Bounding an observable with 2-RDM conditions: 6 electrons in 5 orbitals of formyl fluoride with its C–H bond stretched to 1.45 Å

Formyl fluoride (CHFO, SMILES O=CF), with its C–H bond stretched from 1.10 to 1.45 Å. Bond lengths in Å: O–C 1.17. We keep 6 electrons in 5 localized RHF/def2-SVP orbitals, and freeze the other 18. Filled in the mean field: 1 = p(F), 2 = π(O–C), 3 = σ(C–H). Empty: 4 = σ*(C–H), 5 = π*(O–C).

H = Σ h_pq E_pq + ½ Σ (pq|rs)(E_pq E_rs − δ_qr E_ps), where E_pq = a_p†a_q + b_p†b_q, and a and b annihilate up and down electrons. Our bounds are for this finite model, defined by these rounded integrals, with h_pq = h_qp, (pq|rs) = (qp|rs) = (rs|pq) and all others zero. All energies are in millihartree.
h11 = −2687, h22 = −2402, h33 = −2516, h44 = −1965, h55 = −2190, h12 = −73, h15 = −9, h25 = 158, h34 = −304
(11|11) = 862, (11|22) = 273, (11|33) = 288, (11|44) = 295, (11|55) = 356, (22|22) = 613, (22|33) = 332, (22|44) = 337, (22|55) = 529, (33|33) = 614, (33|44) = 569, (33|55) = 419, (44|44) = 574, (44|55) = 412, (55|55) = 560
(12|12) = 5, (13|13) = 2, (14|14) = 2, (15|15) = 38, (23|23) = 11, (24|24) = 8, (25|25) = 150, (34|34) = 158, (35|35) = 34, (45|45) = 26
(11|12) = −3, (11|15) = 118, (11|25) = −54, (11|34) = 58, (22|12) = −13, (22|15) = −44, (22|25) = 98, (22|34) = 82, (33|12) = 15, (33|15) = −26, (33|25) = −85, (33|34) = 34, (44|12) = 12, (44|15) = −22, (44|25) = −71, (44|34) = 4, (55|12) = 5, (55|15) = −37, (55|25) = −13, (55|34) = 120
(12|15) = −4, (12|25) = −24, (12|34) = 6, (13|14) = 1, (13|23) = 3, (13|24) = 2, (13|35) = −6, (13|45) = −5, (14|23) = 2, (14|24) = 2, (14|35) = −4, (14|45) = −4, (15|25) = −3, (15|34) = −12, (23|24) = 8, (23|35) = −18, (23|45) = −15, (24|35) = −14, (24|45) = −12, (25|34) = −36, (35|45) = 28

We want two-sided bounds on A = E21, the one-electron density matrix element between p(F) and π(O–C), in the lowest singlet. Which conditions matter for it? The variational 2-RDM (two-electron reduced density matrix) lower bound, or bootstrap, is a semidefinite program. Its unknowns are the one- and two-body moments (expectation values), and it minimizes ⟨H⟩ under conditions that the true state meets. The moments that it finds, the minimizer, need not be those of any state. They can be taken real, and averaged over spin rotations and the changes of orbitals' signs that leave H unchanged. We start with the sum rules ⟨N⟩ = 6, ⟨E_pq N⟩ = 6⟨E_pq⟩ and ⟨S²⟩ = 0, and with ⟨O†O⟩ ≥ 0 for every O that removes two electrons (the P condition), adds two (Q) or moves one (G). To bound A, we minimize ⟨A⟩ or ⟨−A⟩ instead, with the ceiling ⟨H⟩ ≤ −9636.14, which is just above the energy of CI in the configurations 22200, 20202, 22020, 21111, 21201, 20022, 22002, 02202, 11202, 22110, 12111 and 20112. We build several such CI states with the help of the exact eigenvector, and pick one with a small error. At each step we try further conditions, going on to larger ones, up to a limit, if none gains much. We shortlist them by their results, and from that list keep the cheapest that narrows the range at least three quarters as much as the best. Tables also give the gain in the energy bound.

For orbital 1, say, α1 = a1†a1, β1 = b1†b1, α1′ = 1 − α1, n1 = E11, m1 = 2 − n1, S1 is its spin, and z1, s1 and d1 project on zero, single and double occupation. A configuration lists the number of electrons in each orbital. We compare with a trial state, here the lowest singlet eigenvector, at −9636.392. Its main configurations, with their weights rounded down, are 22200 94.8%, 20202 2.5%, 22020 1.8%, 21111 0.31%, 21201 0.23%, 20022 0.05%. Numbers are computed in floating point unless they are called proved. Proved bounds are rounded outwards. Unproved energies and gains can be off by 1 in their last digit, as we round them so that they add up. Working uses the printed numbers, an expectation value given without working uses the unrounded moments, and a 0 may be a small number rounded.

The trial state has ⟨A⟩ = 0.0038. Adding λA to H, made Hermitian, would change its energy by λ⟨A⟩ − ½χλ² to second order, with χ = 0.0377 per hartree. So actual states with a small extra energy g can shift ⟨A⟩ by about √(2χg). P, Q and G bound the energy by −9638.882, which is g = 2.742 below the ceiling, and that suggests a range of ±0.0144. Diagonalizing H + λA for all λ shows that actual singlet states within that g shift it by −0.0143 and +0.0158 at most.

Step 1. The range is −0.0109 to 0.0204, a width of 0.0313. We always look at the end that is further from the trial state's value. Here that is the upper end, the minimizer of ⟨−A⟩. We show a few of the moments, rounded, in units of 10⁻⁴. We mostly pick ones that differ a lot from the trial state's, or that A or a test below depends on.
moment | meaning | trial state | minimizer
m2 | holes in π(O–C) | 581 | 790
n5 | electrons in π*(O–C) | 601 | 851
z3 | σ(C–H) empty | 191 | 219
m3n5 | holes in σ(C–H) times electrons in π*(O–C) | 77 | 219
E21 | an electron from p(F) to π(O–C) | 38 | 204
E52² | a pair from π(O–C) to π*(O–C) | −3176 | −3619
E51E52 | electrons from p(F) to π*(O–C) and from π(O–C) to π*(O–C) | 226 | 865
Against the trial state, the minimizer changes the terms of H that move no electrons by +14.59. Among the others, it saves most on moving a pair from π(O–C) to π*(O–C) (−6.64), then a pair from σ(C–H) to σ*(C–H) (−2.22).
With K = n4 + n5 electrons excited, ⟨K(K − 1)⟩/⟨K⟩ would be 1 for double excitations alone. It is 1.03 in the trial state and 1.29 in the minimizer, whose excitations come in larger bunches.

In the first two steps we search separately for broken equations ⟨[H, E_pq]⟩ = 0, and may reserve a numbered test for one of them, even if other kinds of test promise more. To find the other numbered tests, we scan thousands of simple inequalities at the minimizer, and pick a few that it breaks, favouring short ones with a large estimated gain. For contrast, we sometimes add one that it meets.

(1) An eigenstate's energy doesn't change to first order when π(O–C) is rotated into p(F), so ⟨[H, E12]⟩ = 0. We write out the commutator's largest terms, with the moments as plain numbers, and add the others last.
⟨[H, E12]⟩ = ⟨−112 E51E52 − 173 E21n5 + 330 m2E21 + 62 m2 − 112 E51E25 − 115 E21 + 92 E52m2 + …⟩ = −112(0.0865) − 173(0.0398) + 330(0.017) + 62(0.079) − 112(−0.0213) − 115(0.0204) + 92(0.0167) + (−6.55) ≈ −11.04, which is impossible.

Erdahl's T1 condition is ⟨O†O + OO†⟩ ≥ 0 for any sum O of products of three annihilators. The three-body terms cancel.
(2) This tests the amplitude for moving two electrons from π(O–C) and σ*(C–H) to σ(C–H) and π*(O–C) with the T1 operators u = a3a4b5 and v = a2a4b4, writing (u,v) for ⟨u†v + vu†⟩.
(u,u) = ⟨α3α4β5 + α3′α4′β5′⟩ = ⟨½ m3 − ¼ m3n4 − ¼ m3n5 + ¼ n4n5 + ⅓ S3·S4 − ⅓ S3·S5 − ⅓ S4·S5⟩ = ½(450) − ¼(888) − ¼(219) + ¼(219) + ⅓(−8) − ⅓(5) − ⅓(−5) ≈ 0.3
(v,v) = ⟨α2α4β4 + α2′α4′β4′⟩ = ⟨½ m2 + d4 − ½ m2n4⟩ = ½(790) + 219 − ½(197) = 515.5
(u,v) = ⟨a3†b5†b4a2⟩ = ⟨⅓ E32E54 + ⅙ E52E34⟩ = ⅓(464) + ⅙(−235) = 115.5
For O = 6u − v, (O,O) = 36(0.3) + 515.5 − 12(115.5) ≈ −860, which is impossible. The trial state gives 26.2.

(3) Let T = S1 + S2 + S5, the spin of p(F), π(O–C) and π*(O–C), and X = s2 − s1 − s5. If just 2 is singly occupied, X = 1 and a spin is left over, so T² ≥ ¾. Otherwise X ≤ 0. So T² ≥ ¾X.
⟨T² − ¾X⟩ = ⟨(3/2) s1 + (3/2) s5 + 2 S1·S2 + 2 S1·S5 + 2 S2·S5⟩ = (3/2)(46) + (3/2)(48) + 2(−31) + 2(−3) + 2(−33) = 7, so it holds. The trial state gives 42.

T2 is like T1, but for products of a creator followed by two annihilators.
(4) This tests the amplitude for moving two electrons from π(O–C) and σ*(C–H) to σ(C–H) and π*(O–C) with the T2 operators u = b3†a3a4, v = b2†a3a5 and w = b3†a2a5.
(u,u) = ⟨α3β3′α4 + α3′β3α4′⟩ = ⟨½ m3 − z3 + ⅔ S3·S4⟩ = ½(450) − 219 + ⅔(−8) ≈ 0.7
(v,v) = ⟨β2′α3α5 + β2α3′α5′⟩ = ⟨½ m3 − ¼ m2m3 + ¼ m2n5 − ¼ m3n5 + ⅓ S2·S3 + ⅓ S2·S5 + ⅓ S3·S5⟩ = ½(450) − ¼(197) + ¼(1537) − ¼(219) + ⅓(−6) + ⅓(−33) + ⅓(5) ≈ 494
(w,w) = ⟨α2β3′α5 + α2′β3α5′⟩ = ⟨½ m2 − ¼ m2m3 − ¼ m2n5 + ¼ m3n5 + ⅓ S2·S3 + ⅓ S2·S5 + ⅓ S3·S5⟩ = ½(790) − ¼(197) − ¼(1537) + ¼(219) + ⅓(−6) + ⅓(−33) + ⅓(5) ≈ 4.9
(u,v) = ⟨−a5†b3†b2a4⟩ = ⟨−⅓ E32E54 − ⅙ E52E34⟩ = −⅓(464) − ⅙(−235) = −115.5
(u,w) = ⟨a2†a5†a4a3⟩ = ⟨⅙ E23E54 − ⅙ E53E24⟩ = ⅙(6) − ⅙(5) ≈ 0.2
(v,w) = ⟨−a3†b3†b2a2⟩ = ⟨−½ E32²⟩ = −½(49) = −24.5
For O = 5u + v + w, (O,O) = 25(0.7) + 494 + 4.9 + 10(−115.5) + 10(0.2) + 2(−24.5) ≈ −686, which is impossible. The trial state gives 13.3.

T2′ extends T2 by letting each of its two squares add its own single annihilators, on any of the same orbitals, to O. Braces limit O to some orbitals. Three sets in braces give the orbitals for each of O's three factors. We can ask that a few orbitals have a positive reduced density matrix, with only the electron numbers and spins that the other orbitals can complete. Its higher moments are new unknowns, shared with any other condition on those orbitals. A triangle inequality says that the probabilities of an occupation pattern on three spin orbitals and of its opposite have a nonnegative sum. The Brillouin conditions are ⟨[H, E_pq]⟩ = 0, which holds in any eigenstate.
A condition's cost is its number of Lagrange multipliers: one for an equation or inequality, and r(r + 1)/2 for each spin block with r rows, which makes 1000 for P, Q and G.
To search for good orbitals for a type of condition, we estimate the gains of many choices for the end that we look at, solve with up to three of the most promising, and list the best for that end. Other candidates may just take the orbitals of a numbered test. In all we solve with 16 conditions, and list 10.
condition | cost | energy gain | least ⟨A⟩ | greatest ⟨A⟩ | width
(1) alone | 1 | 0.000 | −0.0005 | 0.0106 | 0.0111
(2) with any coefficients | 3 | 0.906 | −0.0081 | 0.0168 | 0.0249
Brillouin conditions | 10 | 0.000 | −0.0004 | 0.0105 | 0.0109
density matrix of {3,5} | 15 | 0.029 | −0.0109 | 0.0203 | 0.0312
T1 on {3,4,5} | 37 | 0.526 | −0.0092 | 0.0185 | 0.0277
T2′ on {5}†{4}{3,4} | 46 | 0.021 | −0.0109 | 0.0203 | 0.0312
T1 on {3,4}{3,4}{2,4,5} | 58 | 1.398 | −0.0058 | 0.0149 | 0.0207
(2) for every choice of orbitals | 120 | 0.911 | −0.0080 | 0.0167 | 0.0247
(4) for every choice of orbitals | 120 | 1.132 | −0.0075 | 0.0159 | 0.0234
all triangle inequalities | 240 | 0.010 | −0.0109 | 0.0204 | 0.0313
The Brillouin conditions close 0% of the energy gap, but 65% of the range. We keep (1) alone.

Step 2. We look at the upper end, the minimizer of ⟨−A⟩.
moment | meaning | trial state | minimizer
m2 | holes in π(O–C) | 581 | 896
n5 | electrons in π*(O–C) | 601 | 926
m2m3 | holes in π(O–C) times holes in σ(C–H) | 59 | 194
E21 | an electron from p(F) to π(O–C) | 38 | 106
E52² | a pair from π(O–C) to π*(O–C) | −3176 | −3909
⟨K(K − 1)⟩/⟨K⟩ is 1.26, against 1.03 in the trial state.

(5) This tests the amplitude for moving two electrons from π(O–C) and σ*(C–H) to σ(C–H) and π*(O–C) with the T2 operators u = a2†a3a4, v = b5†a4b4 and w = b3†b2a4.
(u,u) = ⟨α2′α3α4 + α2α3′α4′⟩ = ⟨½ m3 − ¼ m2m3 + ¼ m2n4 − ¼ m3n4 − ⅓ S2·S3 − ⅓ S2·S4 + ⅓ S3·S4⟩ = ½(448) − ¼(194) + ¼(201) − ¼(879) − ⅓(−7) − ⅓(8) + ⅓(−12) ≈ 1.7
(v,v) = ⟨α4β4β5′ + α4′β4′β5⟩ = ⟨½ n5 + d4 − ½ n4n5⟩ = ½(926) + 215 − ½(220) = 568
(w,w) = ⟨β2β3′α4 + β2′β3α4′⟩ = ⟨½ m2 − ¼ m2m3 − ¼ m2n4 + ¼ m3n4 − ⅓ S2·S3 − ⅓ S2·S4 + ⅓ S3·S4⟩ = ½(896) − ¼(194) − ¼(201) + ¼(879) − ⅓(−7) − ⅓(8) + ⅓(−12) ≈ 565
(u,v) = ⟨−a3†b5†b4a2⟩ = ⟨−⅓ E32E54 − ⅙ E52E34⟩ = −⅓(453) − ⅙(−175) ≈ −122
(u,w) = ⟨a3†b3†b2a2⟩ = ⟨½ E32²⟩ = ½(86) = 43
(v,w) = ⟨−b2†b5†b4b3⟩ = ⟨−⅙ E23E54 + ⅙ E53E24⟩ = −⅙(6) + ⅙(5) ≈ −0.2
For O = 12u + 2v − w, (O,O) = 144(1.7) + 4(568) + 565 + 48(−122) − 24(43) − 4(−0.2) ≈ −3805, which is impossible. The trial state gives 364.

(6) This tests the amplitude for moving two electrons from π(O–C) and σ*(C–H) to σ(C–H) and π*(O–C) with the T2 operators u = E23a4, v = E54a4 and w = E32a4.
(u,u) = ⟨m3 − ½ m2m3 + ½ m2n4 − ½ m3n4 − 2 S2·S3⟩ = 448 − ½(194) + ½(201) − ½(879) − 2(−7) = 26
(v,v) = ⟨½ n5 + d4 − ½ n4n5⟩ = ½(926) + 215 − ½(220) = 568
(w,w) = ⟨m2 − ½ m2m3 − ½ m2n4 + ½ m3n4 − 2 S2·S3⟩ = 896 − ½(194) − ½(201) + ½(879) − 2(−7) = 1152
(u,v) = ⟨½ E32E54⟩ = ½(453) = 226.5
(u,w) = ⟨E32²⟩ = 86
(v,w) = ⟨½ E23E54⟩ = ½(6) = 3
For O = 8u − 3v − w, (O,O) = 64(26) + 9(568) + 1152 − 48(226.5) − 16(86) + 6(3) = −4302, which is impossible. The trial state gives 1055.

Doublet or quartet limits O to that spin. The stability condition is ⟨[O†, [H, O]]⟩ ≥ 0 for every combination O of the E_pq, which keeps N and S and so can't lower the energy.
We solve with 14 conditions, and list 9.
condition | cost | energy gain | least ⟨A⟩ | greatest ⟨A⟩ | width
(6) with any coefficients | 6 | 1.030 | 0.0004 | 0.0091 | 0.0087
(5) with any coefficients | 6 | 1.171 | 0.0004 | 0.0088 | 0.0084
Brillouin conditions | 10 | 0.000 | −0.0004 | 0.0105 | 0.0109
T2 on {2,5}†{3,4}{3,4} | 39 | 1.272 | 0.0007 | 0.0086 | 0.0079
quartet T2 on {3,4,5} | 45 | 0.773 | 0.0000 | 0.0093 | 0.0093
quartet T1 | 55 | 0.000 | −0.0005 | 0.0106 | 0.0111
T2 on {2,3,5}†{4}{2,3,4} | 141 | 1.500 | 0.0010 | 0.0081 | 0.0071
quartet T2 on {1,2,3,5}†{4,5}{2,3,5} | 210 | 2.035 | 0.0017 | 0.0072 | 0.0055
stability condition | 325 | 0.000 | −0.0005 | 0.0106 | 0.0111
The Brillouin conditions close 0% of the energy gap, and 2% of the range. We keep quartet T2 on {1,2,3,5}†{4,5}{2,3,5}.

Step 3. We look at the upper end, the minimizer of ⟨−A⟩.
moment | meaning | trial state | minimizer
d4 | σ*(C–H) doubly occupied | 187 | 201
m2 | holes in π(O–C) | 581 | 725
n5 | electrons in π*(O–C) | 601 | 749
E21 | an electron from p(F) to π(O–C) | 38 | 72
E52² | a pair from π(O–C) to π*(O–C) | −3176 | −3548

(7) W = 8 S4·S5 + 5 S3·S4 vanishes unless σ*(C–H) has an unpaired electron. If only orbital 5 has one too, W ≥ −6, and if only 3 has, W ≥ −15/4. If both have, W is 13/4 in the quartet and −27/4 or ¼ in the doublets. So W ≥ −(27/4) s4.
⟨(27/4) s4 + 8 S4·S5 + 5 S3·S4⟩ = −9, which is impossible. The trial state gives 18.5.

(8) This tests the amplitude for moving an electron from σ(C–H) to σ*(C–H) with the T2 operators u = b4†a4a5, v = b3†a1a4 and w = b4†a3a5.
(u,u) = ⟨α4β4′α5 + α4′β4α5′⟩ = ⟨½ n4 − d4 + ⅔ S4·S5⟩ = ½(427) − 201 + ⅔(−17) ≈ 1.2
(v,v) = ⟨α1β3′α4 + α1′β3α4′⟩ = ⟨½ m1 − ¼ m1m3 − ¼ m1n4 + ¼ m3n4 + ⅓ S1·S3 + ⅓ S1·S4 + ⅓ S3·S4⟩ = ½(24) − ¼(16) − ¼(24) + ¼(815) + ⅓(−4) + ⅓(1) + ⅓(−8) ≈ 202
(w,w) = ⟨α3β4′α5 + α3′β4α5′⟩ = ⟨½ n5 + ¼ m3n4 − ¼ m3n5 − ¼ n4n5 + ⅓ S3·S4 + ⅓ S3·S5 + ⅓ S4·S5⟩ = ½(749) + ¼(815) − ¼(116) − ¼(109) + ⅓(−8) + ⅓(5) + ⅓(−17) ≈ 515
(u,v) = ⟨a5†b3†b4a1⟩ = ⟨⅙ E31E54 + ⅓ E51E34⟩ = ⅙(30) + ⅓(−52) ≈ −12.3
(u,w) = ⟨−a4†a3β4 + a4†a3α5⟩ = ⟨−½ E43n4 + ⅙ E43n5 − ⅙ E53E45⟩ = −½(39) + ⅙(−123) − ⅙(25) ≈ −44
(v,w) = 0
For O = 13u + v + w, (O,O) = 169(1.2) + 202 + 515 + 26(−12.3) + 26(−44) + 2(0) = −544, which is impossible. The trial state gives 183.

We solve with 21 conditions, and list 10. From a long list like this one we also drop some at random, but never the best of all for that end.
condition | cost | energy gain | least ⟨A⟩ | greatest ⟨A⟩ | width
(7) alone | 1 | 0.005 | 0.0017 | 0.0072 | 0.0055
(8) alone | 1 | 0.039 | 0.0017 | 0.0070 | 0.0053
Brillouin conditions | 10 | 0.003 | 0.0017 | 0.0071 | 0.0054
T2′ on {4}†{4}{2,5} | 58 | 0.000 | 0.0017 | 0.0071 | 0.0054
T2 on {3,4}†{1,5}{3,4} | 172 | 0.064 | 0.0017 | 0.0070 | 0.0053
quartet T2 on {2,3,4,5} | 300 | 0.175 | 0.0021 | 0.0068 | 0.0047
T2 on {1,2,3,4,5}†{4}{3,4,5} | 380 | 0.062 | 0.0019 | 0.0070 | 0.0051
T2′ on {3,4,5} | 606 | 0.082 | 0.0018 | 0.0070 | 0.0052
T2 on {1,4}†{1,3,5}{2,3,4} | 731 | 0.067 | 0.0017 | 0.0069 | 0.0052
all of T1 | 875 | 0.308 | 0.0022 | 0.0059 | 0.0037
We keep all of T1.

For comparison, we add whole conditions to P, Q and G in place of ours.
condition | cost | energy gap | width | width with the Brillouin conditions too
all of T1 | 875 | 0.153 | 0.0112 | 0.0037
all of T2′ | 10455 | 0.009 | 0.0089 | 0.0027

For the conditions that we kept, the Lagrange multipliers write A and −A as constants plus terms with nonnegative expectation values (sum-of-squares certificates, too long to print). Rounding them and the trial state, checking in exact arithmetic and rounding the result outwards proves 0.0022 ≤ ⟨A⟩ ≤ 0.0060.